Four strictly correlated electrons in a dome-shaped dot with a power-law core

In the continuous plane, four electrons have a density ρ that is the sum of a part ∝ (1 + r²/4)⁻⁴, holding 0.5, and a part ∝ (1 − r²/36)² for r < 6, holding 3.5. Pairs at distance d repel with w = 1/d. V is the least mean repulsion of any plan, a joint distribution of the 4 positions with density ρ.

Bounds on V and on integrals are rounded outwards (lower ones down, upper ones up), and percentages come from the printed numbers. The tangent's constant term is rounded down.

For a closed-form bound, project each position stereographically to a unit vector X in three dimensions, with r = 2.4 on the equator. Then 1/d = cc′/|X − X′| for c² = 4.8/(5.76 + r²). By its tangent in |X − X′|² near 1.65², 1/|X − X′| is at least 0.6864 + 0.2226 X·X′. The pair sums are squares of Σc and ΣcX less self-terms, and a mean square is at least the squared mean. With ∫ρc ≥ 2.569, ∫ρc² ≤ 1.742 and |∫ρcX| ≥ 0.40, this gives V ≥ ½[0.6864(2.569² − 1.742) + 0.2226(0.40² − 1.742)] ≥ 1.49.

Upper bounds. The mean number N(r) within r is 1, 2, … at r = 1.52, 2.50, 3.51. Cut ρ into 1600 thin annuli of equal weight, deal them into 400 equally likely configurations, optimize each one's angles and rotate it at random. Placing electrons at N(r) = t, 1 + t, 2 + t, … for 0 < t < 1 gives V ≤ 1.53424, the zigzag t, 2 − t, 2 + t, 4 − t gives 1.50475, and annealing the deal gives 1.50195 (2 s).

Lower bounds. Suppose w ≥ g = u(r) + u(r′) + Σ_{l≤L} K_l(r, r′) cos lθ at all radii and mutual angles θ, where each kernel K_l is positive semidefinite. Summed over all pairs and self-pairs, its term is a sum of squared multipole moments, which average at least those of ρ (zero for l > 0). So V ≥ 3∫ρu + ½∬ρρK₀ − ½Σ∫ρK_l(r, r). A semidefinite program finds g in 18 radial splines, and interval arithmetic checks it everywhere, lowering it slightly where needed. Gaps to the best plan are relative to its repulsion:
L | unknowns | V ≥ | gap | time | g at r = r′ = 2.5
0 | 171 | 1.28869 | 14% | 3 s | 0.200
1 | 342 | 1.49242 | 0.63% | 4 s | 0.275 + 0.091 cos θ
2 | 513 | 1.50146 | 0.033% | 5 s | 0.298 + 0.117 cos θ + 0.018 cos 2θ
3 | 684 | 1.50154 | 0.027% | 6 s | 0.297 + 0.117 cos θ + 0.017 cos 2θ
Terms of g under 0.0005 in size are left out.

So 1.50154 ≤ V ≤ 1.50195. What follows is uncertified.

The bound's derivative approximates the Kantorovich potential v = δV/δρ; a trap −v would balance the repulsion. The last three columns are averages over the best plan, for an electron at r and for the count within r:
r | N(r) | ρ | v − v(4.7) | r² × outward force | distance to nearest neighbour | count's variance
0.57 | 0.20 | 0.18 | 0.629 | 0.03 | 2.9 | 0.16
1.1 | 0.61 | 0.13 | 0.563 | 0.18 | 3.0 | 0.24
1.5 | 0.99 | 0.10 | 0.498 | 0.39 | 2.9 | 0.04
1.9 | 1.38 | 0.084 | 0.426 | 0.65 | 3.0 | 0.23
2.3 | 1.79 | 0.072 | 0.354 | 0.97 | 2.9 | 0.17
2.7 | 2.20 | 0.061 | 0.281 | 1.30 | 3.1 | 0.25
3.1 | 2.61 | 0.051 | 0.213 | 1.56 | 3.2 | 0.24
3.5 | 2.99 | 0.041 | 0.151 | 1.79 | 3.5 | 0.08
4 | 3.40 | 0.029 | 0.0821 | 2.06 | 3.7 | 0.24
4.7 | 3.80 | 0.014 | 0 | 2.36 | 4.4 | 0.16

How closely the rounded series for g follow w at r = r′ = 2.5:
θ | w | L = 1 | L = 2 | L = 3
15° | 1.532 | 0.363 | 0.427 | 0.425
30° | 0.773 | 0.354 | 0.408 | 0.407
45° | 0.523 | 0.339 | 0.381 | 0.380
60° | 0.400 | 0.321 | 0.348 | 0.347
75° | 0.329 | 0.299 | 0.313 | 0.313
90° | 0.283 | 0.275 | 0.280 | 0.280
105° | 0.252 | 0.251 | 0.252 | 0.252
120° | 0.231 | 0.230 | 0.231 | 0.230
150° | 0.207 | 0.196 | 0.206 | 0.204
180° | 0.200 | 0.184 | 0.199 | 0.197

Each program's dual is a relaxed pair distribution. In any plan 4 + 2⟨Σ_{i<j} cos lθ⟩ is a mean square, but these distributions need to keep it nonnegative only for l ≤ L:
l | L = 1 | L = 2 | L = 3 | plan
1 | 0.2 | 0.3 | 0.3 | 0.3
2 | −4 | 0.3 | 0.4 | 0.2
3 | 12 | 3 | 4 | 3
4 | 6 | 8 | 8 | 8
5 | −2.0 | 1.3 | 1.4 | 2.3
6 | 6 | 5 | 2.9 | 3

Some of the plan's configurations, as radii and angles from the outermost, with their repulsion before rounding:
3.6 at 0°, 3.4 at 136°, 2.4 at 248°, 0.40 at 63°: repulsion 1.51
3.9 at 0°, 3.2 at 151°, 2.2 at 256°, 0.72 at 62°: repulsion 1.50
3.9 at 0°, 3.3 at 163°, 1.9 at 263°, 0.97 at 75°: repulsion 1.51
4.5 at 0°, 2.7 at 169°, 1.8 at 271°, 1.2 at 68°: repulsion 1.51
5.4 at 0°, 2.4 at 174°, 1.7 at 280°, 1.4 at 67°: repulsion 1.47